Density-matrix bounds for singlet mercaptocarbene (HCSH) as S–C–H1 bends, (8e, 8o)

The model geometry, chosen for the singlet, is planar Cs, with these bond lengths in Å: C–S 1.66; C–H1 1.12; S–H2 1.37. Angles: H1–C–S 102°, H2–S–C 101°. Dihedral: H1–C–S–H2 180°. From there the angle S–C–H1 is set to θ = 75°, 90°, 105°, 120°, 135°, 150° and 165°, the two arms turning rigidly in the molecular plane. At each point H is the Coulomb Hamiltonian of 8 electrons in the 8 natural orbitals of a ¹A′ CASSCF/cc-pVDZ solution, with 8 inner orbitals (7 a′, 1 a″) kept full. This finite model is defined by its integrals in double precision, and its lower bounds say nothing about the continuum.

Orbitals at 105° (Cs labels; main atomic weights):
1 (a′): σ(C–H1, S–H2); C 2p 30%, S 3p 25%, H1 1s 24%
2 (a′): mixed; S 3p 30%, C 2p 26%, H2 1s 23%
3 (a′): σ(C–S); S 3p 51%, C 2p 35%
4 (a″): π(C–S); S 3p 79%, C 2p 20%
5 (a″): π*(C–S); C 2p 71%, S 3p 20%
6 (a′): σ*(C–S); S 3p 37%, C 2p 32%
7 (a′): σ*(S–H2); H2 1s 51%, S 3p 33%
8 (a′): σ*(C–H1); H1 1s 48%, C 2p 36%

E(θ) is H's lowest singlet eigenvalue, in millihartree (mEh) from −436.456 hartree. The correlation energy will mean its depth below the restricted Hartree–Fock solution of H that is reached from Φ, the closed-shell determinant of these orbitals with most weight in that state. How do the lower bounds hold up along this path, and do MP2 or coupled cluster fall below them?

Energy bounds are rounded outwards (lower ones down, upper ones up), and MP2, CCSD and CCSD(T) energies towards E. The bounds' gaps, and the percentages that follow, come from the printed numbers.

⟨H⟩ is linear in the one- and two-electron density matrices (the moments), so its minimum under conditions that every state obeys is a lower bound, here certified in interval arithmetic. The minimizing moments are called the optimum. With annihilators a, occupations n = a†a and their total N, ⟨B†B⟩ ≥ 0 for any linear combination B of monomials aa (D), a†a† (Q) or a†a (G). For aaa (T1) or a†aa (T2), the three-electron terms cancel in ⟨B†B + BB†⟩ ≥ 0. The moments are spin-invariant, and obey the sum rules ⟨X(N − 8)⟩ = ⟨XS_z⟩ = 0 for X = 1 or a†a.

Full CI gives the trial state Ψ (¹A′), which is numerically exact, so the gaps below are the lower bounds' own slack.
θ | natural occupations | weight of Φ | correlation energy | E ≤
75° | 1.98 1.97 1.97 1.96 0.04 0.03 0.03 0.02 | 0.94 | 84.7 | −54.487
90° | 1.98 1.97 1.97 1.96 0.04 0.03 0.03 0.02 | 0.94 | 82.4 | −77.758
105° | 1.98 1.97 1.97 1.96 0.04 0.03 0.03 0.02 | 0.94 | 81.3 | −82.752
120° | 1.98 1.97 1.97 1.96 0.04 0.03 0.03 0.02 | 0.94 | 81.2 | −75.552
135° | 1.98 1.97 1.97 1.96 0.04 0.03 0.03 0.02 | 0.94 | 81.5 | −60.955
150° | 1.98 1.97 1.97 1.96 0.04 0.03 0.03 0.02 | 0.94 | 81.7 | −43.801
165° | 1.98 1.97 1.96 1.96 0.04 0.04 0.03 0.02 | 0.94 | 80.8 | −29.491

Lower bounds, with each gap as a share of the correlation energy:
θ | DQ | DQG | DQG+T1 | DQG+T1+T2
75° | −602 (646%) | −63.31 (10%) | −57.16 (3.2%) | −54.813 (0.38%)
90° | −647 (691%) | −86.38 (10%) | −80.10 (2.8%) | −78.046 (0.35%)
105° | −681 (736%) | −91.78 (11%) | −85.10 (2.9%) | −83.028 (0.34%)
120° | −696 (764%) | −85.06 (12%) | −77.99 (3.0%) | −75.830 (0.34%)
135° | −701 (785%) | −70.88 (12%) | −63.49 (3.1%) | −61.241 (0.35%)
150° | −689 (790%) | −54.13 (13%) | −46.44 (3.2%) | −44.097 (0.36%)
165° | −651 (769%) | −40.31 (13%) | −32.22 (3.4%) | −29.792 (0.37%)
mean seconds | 0.1 | 0.3 | 0.5 | 4.2

Next is the DQG optimum, uncertified. An eigenvalue is the least value of a condition's mean square over B with coefficients of norm 1 (– if above −10⁻⁵).
θ | DQG gap | largest difference from Ψ's occupations | T1 eigenvalue | T2 eigenvalue | gap closed by T1
75° | 8.823 | 0.0091 | −0.0067 | −0.011 | 70%
90° | 8.622 | 0.0084 | −0.0064 | −0.0087 | 73%
105° | 9.028 | 0.0086 | −0.0065 | −0.0088 | 74%
120° | 9.508 | 0.0092 | −0.0067 | −0.0096 | 74%
135° | 9.925 | 0.0098 | −0.0072 | −0.010 | 74%
150° | 10.329 | 0.011 | −0.0077 | −0.011 | 74%
165° | 10.819 | 0.011 | −0.0076 | −0.012 | 75%

At 105°, Ψ has the leading weights |22220000⟩ 0.943, |22202000⟩ 0.011, |22111100⟩ 0.010 (digits are occupations of that point's natural orbitals, in order). The DQG optimum violates T2, for example on orbitals 3 [σ(C–S)], 4 [π(C–S)], 5 [π*(C–S)] and 6 [σ*(C–S)]. Take B₁ = a†₅↓a₆↑a₅↑ and B₂ = a†₃↓a₅↑a₄↑ (braces are anticommutators).
rounded mean of | Ψ | DQG
{B₁†, B₁} = n₅↑(1−n₅↓)n₆↑ + (1−n₅↑)n₅↓(1−n₆↑) = n₅↓ − n₅↑n₅↓ + n₅↑n₆↑ − n₅↓n₆↑ | 0.0062 | 0.0063
{B₂†, B₂} = (1−n₃↓)n₄↑n₅↑ + n₃↓(1−n₄↑)(1−n₅↑) | 0.0012 | −0.0001
{B₁†, B₂} = −[n₅↑ + (1−n₅↑)]a†₃↓a†₆↑a₅↓a₄↑ = −a†₃↓a†₆↑a₅↓a₄↑ | 0.0020 | 0.0039
The last column's −0.0001 for B₂ is already impossible, and the cross term makes it worse. For B = B₁ − 2B₂, ⟨B†B + BB†⟩ = 0.0063 − 4×0.0001 − 4×0.0039 = −0.0097, against 0.0030 in Ψ. Alone, this 2×2 block gives E ≥ −91.69, closing 1.0% of the gap.

That optimum also violates T1, for example on orbitals 2 [mixed], 4 [π(C–S)] and 5 [π*(C–S)]. For B = a₅↑a₄↑a₂↓, {B†, B} = n₂↓n₄↑n₅↑ + (1−n₂↓)(1−n₄↑)(1−n₅↑) = 1 − n₂↓ − n₄↑ − n₅↑ + n₂↓n₄↑ + n₂↓n₅↑ + n₄↑n₅↑ has the mean 0.0011 in Ψ, but −0.0012 in that optimum. Alone, this inequality gains next to nothing.

At 165°, where the DQG gap is largest in mEh, Ψ has the leading weights |22220000⟩ 0.941, |22202000⟩ 0.010, |22111100⟩ 0.010. The DQG optimum violates T1, for example on orbitals 3 [σ(C–S)], 4 [π(C–S)] and 5 [π*(C–S)]. For B = a₅↑a₄↑a₃↑, {B†, B} = n₃↑n₄↑n₅↑ + (1−n₃↑)(1−n₄↑)(1−n₅↑) = 1 − n₃↑ − n₄↑ − n₅↑ + n₃↑n₄↑ + n₃↑n₅↑ + n₄↑n₅↑ has the mean 0.0005 in Ψ, but −0.0014 in that optimum. Alone, this inequality gives E ≥ −40.24, closing 0.6% of the gap.

That optimum also violates T2, for example on orbitals 2 [σ(S–H2)], 4 [π(C–S)], 5 [π*(C–S)] and 7 [σ*(S–H2)]. Take B₁ = a†₇↓a₅↑a₂↑ and B₂ = a†₅↓a₅↑a₄↑.
rounded mean of | Ψ | DQG
{B₁†, B₁} = n₂↑n₅↑(1−n₇↓) + (1−n₂↑)(1−n₅↑)n₇↓ = n₇↓ + n₂↑n₅↑ − n₂↑n₇↓ − n₅↑n₇↓ | 0.0286 | 0.0269
{B₂†, B₂} = n₄↑n₅↑(1−n₅↓) + (1−n₄↑)(1−n₅↑)n₅↓ | 0.0009 | −0.0003
{B₁†, B₂} = −[n₅↑ + (1−n₅↑)]a†₂↑a†₅↓a₇↓a₄↑ = −a†₂↑a†₅↓a₇↓a₄↑ | −0.0022 | −0.0054
The last column's −0.0003 for B₂ is already impossible, and the cross term makes it worse. For B = B₁ + 3B₂, ⟨B†B + BB†⟩ = 0.0269 − 9×0.0003 − 6×0.0054 = −0.0082, against 0.0235 in Ψ. Alone, this 2×2 block gives E ≥ −40.24, closing 0.6% of the gap.

MP2, CCSD (iterated from the CISD amplitudes) and CCSD(T) are floating-point values for the same H, on the restricted Hartree–Fock solution that Φ relaxes to.
θ | HOMO–LUMO gap (hartree) | MP2 | CCSD | CCSD(T)
75° | 0.60 | −36.1 | −52.90 | −54.14
90° | 0.60 | −58.6 | −76.44 | −77.46
105° | 0.60 | −63.3 | −81.57 | −82.47
120° | 0.61 | −55.8 | −74.43 | −75.28
135° | 0.61 | −40.8 | −59.84 | −60.67
150° | 0.61 | −23.3 | −42.67 | −43.49
165° | 0.61 | −9.3 | −28.32 | −29.16
All the values shown lie above the upper bounds, and so above E.

One point's lower bound and another's upper bound enclose E(165°) − E(105°), which the trial energies put at 53.261.
conditions | at least | at most | width over that
DQG | −40.31 − (−82.752) = 42.442 | −29.491 − (−91.78) = 62.289 | 37%
DQG+T1 | −32.22 − (−82.752) = 50.532 | −29.491 − (−85.10) = 55.609 | 9.5%
DQG+T1+T2 | −29.792 − (−82.752) = 52.96 | −29.491 − (−83.028) = 53.537 | 1.1%
DQG+T1 proves that 105° is the lowest of these points in this orbital space, whereas DQG cannot rule out 90° or 120°.